Closed-form bounds for [18]annulene in the Hubbard model

The molecule is C₁₈H₁₈, with the SMILES C1=CC=CC=CC=CC=CC=CC=CC=CC=C1. Its 18 carbons, numbered in that order, have one π orbital each, and the 18 bonds are 1–2–…–18 and 1–18. The Hamiltonian is H = −t Σ hᵢⱼ + U Σ nᵢ↑nᵢ↓, where hᵢⱼ = Σσ (c†ᵢσ cⱼσ + h.c.) hops along a bond. Here t = 1 and U = 4, so energies are in units of t.

We bracket E₀, the lowest energy of this finite lattice model with 18 π electrons, from the bond graph and its spectrum. Working figures are rounded, while bounds come from interval arithmetic.

Bounds are rounded outwards (lower ones down, upper ones up), and working figures to the nearest. Gaps and percentages come from the printed bounds, and a percentage after “at least” is rounded down.

The graph is bipartite, with the nine atoms 1, 3, 5, 7, 9, 11, 13, 15 and 17 on one sublattice and nine on the other, so by Lieb's theorem the ground state has spin 0. Its adjacency matrix A has no zero eigenvalues, and the eigenvalues are ±x, where y = x² solves y⁹ − 18y⁸ + 135y⁷ − 546y⁶ + 1287y⁵ − 1782y⁴ + 1386y³ − 540y² + 81y − 4 = 0. So x = 2, 1.8794 (twice), 1.5321 (twice), 1 (twice) and 0.3473 (twice). Dropping the repulsion gives E₀ ≥ −2Σx ≥ −23.036.

Langer and Mattis's bound splits H − 18 by spin, into two copies of Tσ + Σsᵢ(nᵢσ − ½), where Tσ is one spin's hopping and sᵢ = 2nᵢ,−σ − 1 = ±1 is conserved. With s the diagonal matrix of those signs, each is at least −½tr√(A² + 1 − (As + sA)). Changing sign on one sublattice reverses only the last term, so by concavity it can be dropped:
E₀ ≥ 18 − tr√(A² + 1) ≈ 18 − 2(2.2361 + 2×2.1289 + 2×1.8296 + 2×1.4142 + 2×1.0586) = −12.1974, and the certified bound is E₀ ≥ −12.198.

Counting closed walks avoids the eigenvalues. From tr A² = 36, Jensen's inequality gives E₀ ≥ 18 − 18√(2 + 1) ≥ −13.177. The graph has 18 bonds, 18 two-bond paths and 18 three-bond paths, so tr A⁴ = 2×18 + 4×18 = 108 and tr A⁶ = 2×18 + 12×18 + 6×18 = 360. The Gauss rule with these moments of y = x² has nodes at the roots of y² − 4y + 2, 0.586 and 3.414, with weights 9.000 and 9.000. It can only overestimate √(y + 1), whose fourth derivative is negative, so E₀ ≥ −12.243, which recovers 95% of the 0.979 that Jensen lost.

For upper bounds, let the two spins fill the negative levels of −A with opposite staggered potentials ±Δ. At Δ = 1.5, with ω = √(x² + Δ²), each eigenvalue ±x contributes −x²/ω to the hopping energy and Δ/ω to the total staggered moment.

x | eigenvalues | ω | x²/ω | Δ/ω
2.0000 | 2 | 2.5000 | 1.6000 | 0.6000
1.8794 | 4 | 2.4046 | 1.4689 | 0.6238
1.5321 | 4 | 2.1441 | 1.0948 | 0.6996
1.0000 | 4 | 1.8028 | 0.5547 | 0.8320
0.3473 | 4 | 1.5397 | 0.0783 | 0.9742

The hopping energy is −15.9868, and the moment per atom is m = 0.76213. Each atom's double occupancy is (1 − mᵢ²)/4, and uneven moments only lower the total, so this spin-density wave's repulsion is at most 18(1 − m²) ≈ 7.5448, and E₀ ≤ −8.442.

The free determinant Φ can also be mixed with Σ(nᵢ↑ − ½)(nᵢ↓ − ½)Φ. Φ's bond orders pᵢⱼ = (sign A)ᵢⱼ are 0.640 (1–2) up to symmetry. Before rounding, they have Σp⁴ = 3.074 over all pairs and Σp³ = 4.716 over bonds. By Wick's theorem the new state has norm² v = (18 + 2×3.074)/16 = 1.509, and lies (23.035 + 2×4.716)/(4v) = 5.379 above Φ. This two-state mixture has about −5.035 + 2.6895 − √(2.6895² + 16v), and gives E₀ ≤ −7.947.

A product of singlets puts the two-electron ground state on 1–18, 2–3, 4–5, 6–7, 8–9, 10–11, 12–13, 14–15 and 16–17 (2 − √8 = −0.8284 each). The other nine bonds average to zero, so E₀ ≤ −7.455.

With the spin-density wave, −12.198 ≤ E₀ ≤ −8.442, a gap of 44% of that state's binding energy from separate atoms. A matrix-product state of bond dimension 200 reaches −10.363, so at least 51% of that gap is on the upper side. Redoing the closed-form constructions at other U, with Δ retuned (to 0, the free determinant, for U ≤ 1), gives:

U | E₀ ≥ | ≤ spin-density wave | ≤ two-state mixture | ≤ product of singlets | gap to the best of these
0.5 | −20.949 | −20.785 | −20.854 | −15.890 | 0.46%
1 | −19.160 | −18.535 | −18.802 | −14.053 | 1.9%
2 | −16.256 | −14.104 | −14.988 | −11.124 | 8.5%
8 | −7.777 | −4.429 | 5.465 | −4.249 | 76%
16 | −4.309 | −2.241 | 31.815 | −2.215 | 92%